Anharmonic zero-point energy of BrBeI

In dimensionless normal coordinates q ∈ ℝ⁴, without rotational and Coriolis terms, model BrBeI by H = Σωᵢ(pᵢ² + qᵢ²)/2 + V₃ + V₄ + 0.05Σqᵢ⁶, with pᵢ = −i∂ᵢ. In cm⁻¹, ω₁ = 929 (stretch), ω₂ = 200 (stretch), ω₃ = 195 (bend) and ω₄ = 195 (bend), and

V₃ = −8.3q₁³ − 56q₁²q₂ + 14(q₁q₃² + q₁q₄²) − 4.4q₂³ + 28(q₂q₃² + q₂q₄²),
V₄ = 2.5q₁⁴ + 2.9q₁²q₂² − 12(q₁²q₃² + q₁²q₄²) + 0.089q₂⁴ − 2.1(q₂²q₃² + q₂²q₄²) + 2.3(q₃⁴ + q₄⁴) + 4.5q₃²q₄².

These are the leading terms, rounded, of a fit to B3LYP/def2-TZVPP gradients, and the sextic wall is added by hand. Bound the lowest eigenvalue E. All claims are about this model, not about experiment.

Bounds, including any figure marked "at least", are rounded outwards (lower ones down, upper ones up), and the threshold for t is rounded up. Widths and percentages come from the printed numbers.

The wall is needed. Without it, the potential along q = t(−1, 0, 1, 0) is 562t² − 5.7t³ − 7.2t⁴, negative beyond t = 8.45, so a wave packet moved out there has arbitrarily low energy.

The harmonic ground state has energy 759.5, plus ¾(2.5 + 0.089 + 4.6) + ¼(2.9 − 24 − 4.2 + 4.5) = 0.19175 from V₄ and 0.375 from the wall. So E ≤ 760.06675. At second order, V₃'s mean slopes lower this by 1.55²/1858 + 6.6²/400 = 0.1102, and its three-quantum states by 1.1624 (0.3810 from q₁²q₂). The result, 758.7942, is no bound.

For polynomials Wᵢ(q), ‖(∂ᵢ + Wᵢ)ψ‖² ≥ 0 says that pᵢ² ≥ ∂ᵢWᵢ − Wᵢ². So E ≥ L if the potential plus Σωᵢ(∂ᵢWᵢ − Wᵢ²)/2 − L is a sum of squares. A semidefinite program finds W and Gram matrices of sizes 16, 8, 8 and 3, which are then made exact and checked. The slack is the distance from L to the best upper bound, 758.743, relative to the 1.32 by which the harmonic state lies above that.

terms in Wᵢ | coefficients | L | slack | time
linear | 8 | 459.8 | 22600% | 100 ms
linear, and qᵢ², qᵢ³ | 14 | 707.5 | 3880% | 100 ms
any quadratic (without qᵢ³) | 22 | 570.9 | 14200% | 200 ms
cubic in qᵢ and one other mode | 42 | 758.46 | 21% | 200 ms
any cubic | 48 | 758.48 | 20% | 200 ms

Ritz's method gives E ≤ 759.93 with up to 2 quanta (15 states), 758.750 with up to 4 quanta (70 states), 758.744 with up to 6 quanta (210 states) and 758.743 with up to 14 quanta (3060 states).

The last certificate's largest terms are

W₁ ≈ 0.9985q₁ − 0.0538q₁q₂ + 0.0117q₃² + 0.0117q₄² − 0.0089q₁²
W₂ ≈ 1.0009q₂ − 0.0698 + 0.0616q₃² + 0.0616q₄² − 0.029q₁²
W₃ ≈ 1.0005q₃ + 0.079q₂q₃ − 0.0233q₁²q₃ + 0.017q₁q₃ + 0.01q₃³
W₄ ≈ 1.0005q₄ + 0.079q₂q₄ − 0.0233q₁²q₄ + 0.017q₁q₄ + 0.01q₄³

To first order, −56q₁²q₂ calls for 2·(−56)/2058 = −0.054 as the coefficient of q₁q₂ in W₁; the optimum has −0.054. The dual program is a relaxation: it minimizes the energy over moments of q that obey just these inequalities. The next table gives the fall in L when one Wᵢ alone is kept linear, and uncertified moments for linear W / cubic W / the best Ritz state.

mode | loss | ⟨q⟩ | ⟨q²⟩ | ⟨q⁴⟩
1 (929) | 150 | −0.072 / −0.002 / −0.002 | 0.908 / 0.504 / 0.504 | 53.98 / 0.74 / 0.76
2 (200) | 4.4 | 0.042 / 0.034 / 0.034 | 0.700 / 0.509 / 0.509 | 9.56 / 0.75 / 0.78
3 (195) | 0.83 | 0 | 0.798 / 0.498 / 0.496 | 33.34 / 0.71 / 0.73
4 (195) | 0.83 | 0 | 0.798 / 0.498 / 0.496 | 33.34 / 0.71 / 0.73

Of the first row's slack, the second row (one-mode terms) removes 83%, and the fourth (those and pairs of modes) 99.905%. For this model of BrBeI, 758.48 ≤ E ≤ 758.743, a width of 0.035% of E. The harmonic value 759.5 is too high by at least 0.75, and the second-order one is too high by at least 0.051. With the wall raised from 0.05, the same methods give [758.98, 759.49] (width 0.51) at 0.15 and [760.5, 762.0] (width 1.5) at 0.5.

Gaps and ratios use the printed bounds unless stated. Intermediate decimals and uncertified values are each rounded from full precision. The final lower bound is the row 'any cubic', and needs its whole certificate, not just the terms printed.